10 repelling beads joined by 9 springs into a tree

Classical beads a to j move in three dimensions. Each of the springs ab, bc, bj, cd, cg, ci, de, df, gh has the energy r²/2, and each of the 45 pairs of beads adds 1/r², r being their distance. Springs can cross. Enclose the lowest energy E₀.

Bounds are rounded outwards (lower ones down, upper ones up), the best c down, and energies in other dimensions up. Unless stated otherwise, gaps come from the printed bounds.

For any w > 0, 1/r² ≥ m(w) − wr²/2 with m = √(2w), and equality at w = 2/r⁴. Giving each pair a weight w leaves Σ m(w) plus a quadratic form in the positions, with the matrix Ω = L − L(w), where L is the springs' graph Laplacian and L(w) that of the weights. So Ω ⪰ 0 proves E₀ ≥ Σ m(w).

Equal weights. The degrees are 1, 3, 4, 3, 1, 1, 2, 1, 1, 1, and det(λ − L) = λ(λ − 1)²(λ² − 4λ + 1)(λ⁵ − 12λ⁴ + 49λ³ − 82λ² + 52λ − 10). Its lowest nonzero root, 0.2679, must cover the eigenvalue 10w of L(w), so w = 0.02679 and E₀ ≥ 10.41.

Paths. There are 9, 13, 15, 8 pairs at graph distances D = 1, 2, 3, 4. Try w = c/D⁴. By Cauchy–Schwarz a pair's r² is at most D times the sum of r² along a shortest path, so it loads each spring there by c/D³, shared equally among such paths. The loads, divided by c, are
bc cd: 1 + 5/8 + 9/27 + 6/64 = 2.0521
cg: 1 + 4/8 + 7/27 + 4/64 = 1.8218
ci: 1 + 3/8 + 5/27 = 1.5602
ab bj de df: 1 + 2/8 + 3/27 + 3/64 = 1.408
gh: 1 + 1/8 + 3/27 + 4/64 = 1.2986
Loads up to 1 keep Ω ⪰ 0, so c ≈ 0.4873. The unrounded c gives m ≈ 0.9872, 0.2468, 0.1097, 0.0617 and E₀ ≥ 14.23. Testing Ω directly allows c = 0.6094, for 15.91.

Free weights. E is convex in the Gram matrix of the beads, so its minimum in 9 dimensions is easy to find, and its unrounded distances give the best w, here rounded down.
pairs | D | r | w | m | r in 3D
ab bj de df | 1 | 1.322 | 0.654 | 1.14368 | 1.32
bc cd | 1 | 1.552 | 0.344 | 0.82946 | 1.56
cg | 1 | 1.457 | 0.443 | 0.94128 | 1.46
ci | 1 | 1.362 | 0.58 | 1.07703 | 1.36
gh | 1 | 1.274 | 0.758 | 1.23126 | 1.27
ac ce cf cj | 2 | 2.609 | 0.0431 | 0.29360 | 2.63
aj ef | 2 | 2.020 | 0.12 | 0.48990 | 1.98
bd | 2 | 2.683 | 0.0385 | 0.27749 | 2.68
bg dg | 2 | 2.489 | 0.0521 | 0.32280 | 2.51
bi di | 2 | 2.315 | 0.0696 | 0.37310 | 2.33
ch | 2 | 2.731 | 0.0359 | 0.26796 | 2.73
gi | 2 | 2.190 | 0.0868 | 0.41665 | 2.13
ad be bf dj | 3 | 3.598 | 0.0119 | 0.15427 | 3.53–3.68
ag eg fg gj | 3 | 3.392 | 0.0151 | 0.17378 | 3.20–3.64
ai ei fi ij | 3 | 3.212 | 0.0187 | 0.19339 | 2.85–3.61
bh dh | 3 | 3.610 | 0.0117 | 0.15297 | 3.64
hi | 3 | 3.274 | 0.0174 | 0.18655 | 3.19
ae af ej fj | 4 | 4.410 | 0.00528 | 0.10276 | 3.99–4.63
ah eh fh hj | 4 | 4.378 | 0.00544 | 0.10431 | 4.11–4.72
Ω has the diagonal 0.121, 1.152, 2.081, 1.152, 0.121, 0.121, 0.548, 0.144, 0.102, 0.121, and exact elimination finds only the positive pivots 0.121, 0.165, 0.339, 0.585, 0.001, 0.001, 0.04, 0.0005, 0.0006. So E₀ ≥ 17.397. Weights of 14 digits (<0.01 s) give 17.411, and with the best of 150 descents in 3D,
17.411 ≤ E₀ ≤ 17.449.

Relative to the upper bound, the gap is 40% with equal weights, 18% with paths, 8.8% with the best c and 0.22% with free weights. The relaxed optimum spans 5 dimensions (numerically), with Σx² = 21.0, 14.3, 3.22, 2.04, 2.04 along its principal axes. The trial has Σx² = 21.2, 15.1, 6.70. Of the gap, from unrounded values, 0.8% is the quadratic form Ω, and the tangents lose 99.2%, led by the rows of ai (58.6%), ag (15.2%) and ah (10.7%). The best energies found in 1D (27.845) and in 2D (17.754) obey the same bound.